Relaxation rate of a facilitated spin chain

In equilibrium the sites of an infinite chain independently hold 0 or 1, with probabilities 1/2 and 1/2. Site i is redrawn at rate 1 if at least one of the sets {i − 1}, {i − 2, i + 1} and {i + 1, i + 2} holds only 1's, and is frozen otherwise. Bound the generator's gap Δ.

All bounds are rounded outwards (lower ones down, upper ones up). The percentage width comes from the printed bounds.

Minus the generator is H = Σhᵢ, where hᵢ = g(1 − average over site i), and the rate g depends on the context, which is written with a dot for that site. A site with 11 on its right is always mobile, so that string can spread to free any site, and only constants are invariant.

On 2 free sites (in parentheses) between fixed ones, the nonzero blocks of H are
00(00,01,10,11)11 (and 5 more with this spectrum): [[1,−1,0,0], [−1,2,0,−1], [0,0,1,−1], [0,−1,−1,2]]/2, characteristic polynomial x(x − 1)(2x² − 4x + 1), eigenvalues 0, (2 − √2)/2, 1, (2 + √2)/2
00(01,10,11)10 (and 3 more with this spectrum): [[1,0,−1], [0,1,−1], [−1,−1,2]]/2, eigenvalues 0, 1/2, 3/2
00(10,11)00 (and 1 more with this spectrum): [[1,−1], [−1,1]]/2, eigenvalues 0, 1
01(00,01,10,11)10 (and 3 more with this spectrum): [[2,−1,−1,0], [−1,2,0,−1], [−1,0,2,−1], [0,−1,−1,2]]/2, eigenvalues 0, 1 (×2), 2

On 3 free sites, the slowest blocks of H are
00(000,001,010,011,100,101,110,111)11: [[1,−1,0,0,0,0,0,0], [−1,2,0,−1,0,0,0,0], [0,0,1,−1,0,0,0,0], [0,−1,−1,3,0,0,0,−1], [0,0,0,0,2,−1,−1,0], [0,0,0,0,−1,2,0,−1], [0,0,0,0,−1,0,2,−1], [0,0,0,−1,0,−1,−1,3]]/2, characteristic polynomial x(x − 1)²(4x² − 8x + 1)(4x³ − 16x² + 17x − 4), eigenvalues 0, (2 − √3)/2, 0.329, 1 (×2), 1.26, …
01(000,001,010,011,100,101,110,111)00 (and 4 more with this spectrum): [[1,0,0,0,−1,0,0,0], [0,2,0,−1,0,−1,0,0], [0,0,2,−1,0,0,−1,0], [0,−1,−1,3,0,0,0,−1], [−1,0,0,0,2,0,−1,0], [0,−1,0,0,0,2,0,−1], [0,0,−1,0,−1,0,3,−1], [0,0,0,−1,0,−1,−1,3]]/2, characteristic polynomial x(x − 1)(2x − 3)(8x⁵ − 52x⁴ + 120x³ − 118x² + 46x − 5), eigenvalues 0, 0.173, 0.587, 1, 1.26, …

Upper bounds. A test function Σₓe^(ikx)uₓ gives Δ ≤ f/S, its Dirichlet form over its variance, per site. Below, [w] is 1 where the string w occurs and 0 elsewhere. For u = [000000] at k = 0, f sums probability × rate × |change|² over one direction of each move that contributes: 00000(1→0)11 1/256 × 1/2 × 1; 1(1→0)00000 1/128 × 1/2 × 1. S is the Fourier sum of the covariances at all distances. The best few distinct bounds from each length of string, with k the best multiple of π/2 or π/3 for each u:
u | mean | covariance at distance 0, 1, … | k | S | f | Δ ≤
[0] | 1/2 | 1/4 | 0 | 1/4 | 11/64 | 11/16
[00] | 1/4 | 3/16, 1/16 | 0 | 5/16 | 7/64 | 7/20
[01] | 1/4 | 3/16, −1/16 | π | 5/16 | 1/4 | 4/5
[000] | 1/8 | 7/64, 3/64, 1/64 | 0 | 15/64 | 3/64 | 1/5
[001] | 1/8 | 7/64, −1/64, −1/64 | π/2 | 9/64 | 3/32 | 2/3
[0000] | 1/16 | 15/256, 7/256, 3/256, 1/256 | 0 | 37/256 | 3/128 | 6/37
[00000] | 1/32 | 31/1024, 15/1024, 7/1024, 3/1024, … | 0 | 83/1024 | 3/256 | 12/83
[000000] | 1/64 | 63/4096, 31/4096, 15/4096, 7/4096, … | 0 | 177/4096 | 3/512 | 8/59
Optimizing u on 2, 3, 7, 9 sites (2, 4, 64, 256 parameters, 0.3 s) gives Δ ≤ 0.320, 0.183, 0.0902, 0.0781 at k = 0.

Lower bounds. Let εₘ be the least nonzero level of m consecutive terms with the worst fixed boundary. Terms more than 2 apart commute, so their products are ≥ 0, and ‖h‖ ≤ 1. Squaring the block and adding its translates, as Knabe did, then gives Δ ≥ (mεₘ − 2²)/(m − 2), which no length below makes positive. More flexibly, a semidefinite program makes Σᵢⱼhᵢhⱼ/(m − |i − j|) − γΣhᵢ/m + Y⊗1 − 1⊗Y ≥ 0 on the block, where Y acts on the excited states of m − 1 terms, within each class of strings that they connect. Over all translates Y cancels and only distant products are missing, so H² ≥ γH and Δ ≥ γ.
m | largest matrix | εₘ ≥ | that boundary | unknowns in Y | γ | seconds
3 | 8 | 0.1339 | 00…11 | 74 | fails (≈ −0.28) | 0.03
4 | 16 | 0.0822 | 00…11 | 382 | none | 0.08
5 | 32 | 0.0592 | 00…11 | 1774 | 0.0177 | 2
6 | 64 | 0.0470 | 00…11 | 7630 | 0.0180 | 50
7 | 128 | 0.0397 | 00…11 | – | not run | 0.1
8 | 256 | 0.0349 | 00…11 | – | not run | 0.4

What mattered at m = 5. Each version of that inequality is limited by a worst block state (uncertified), whose products at distance 0, 1, … add up to about the best γ, in units of its energy. With Y = 0 it has 28, 31, 26, 10, 5% of its energy on successive terms, whereas Y forces equal shares.
version | % of its energy in the leading contexts | products by distance | γ
Y = 0 | 00·11: 67, 11·00: 7, 01·01: 6, 01·10: 4, the rest: 16 | 1.000, −0.461, −0.899, 0.033, 0.001 | none
no products beyond distance 2 | 00·11: 72, 11·00: 6, 11·01: 5, 11·11: 4, the rest: 13 | 1.000, −0.653, −0.425 | none
full | 00·11: 87, 11·00: 3, 11·11: 3, 11·01: 2, the rest: 5 | 1.0000, −0.6595, −0.3809, 0.0555, 0.0027 | 0.0177

So 0.0180 ≤ Δ ≤ 0.0781, a width of 77% of the upper bound.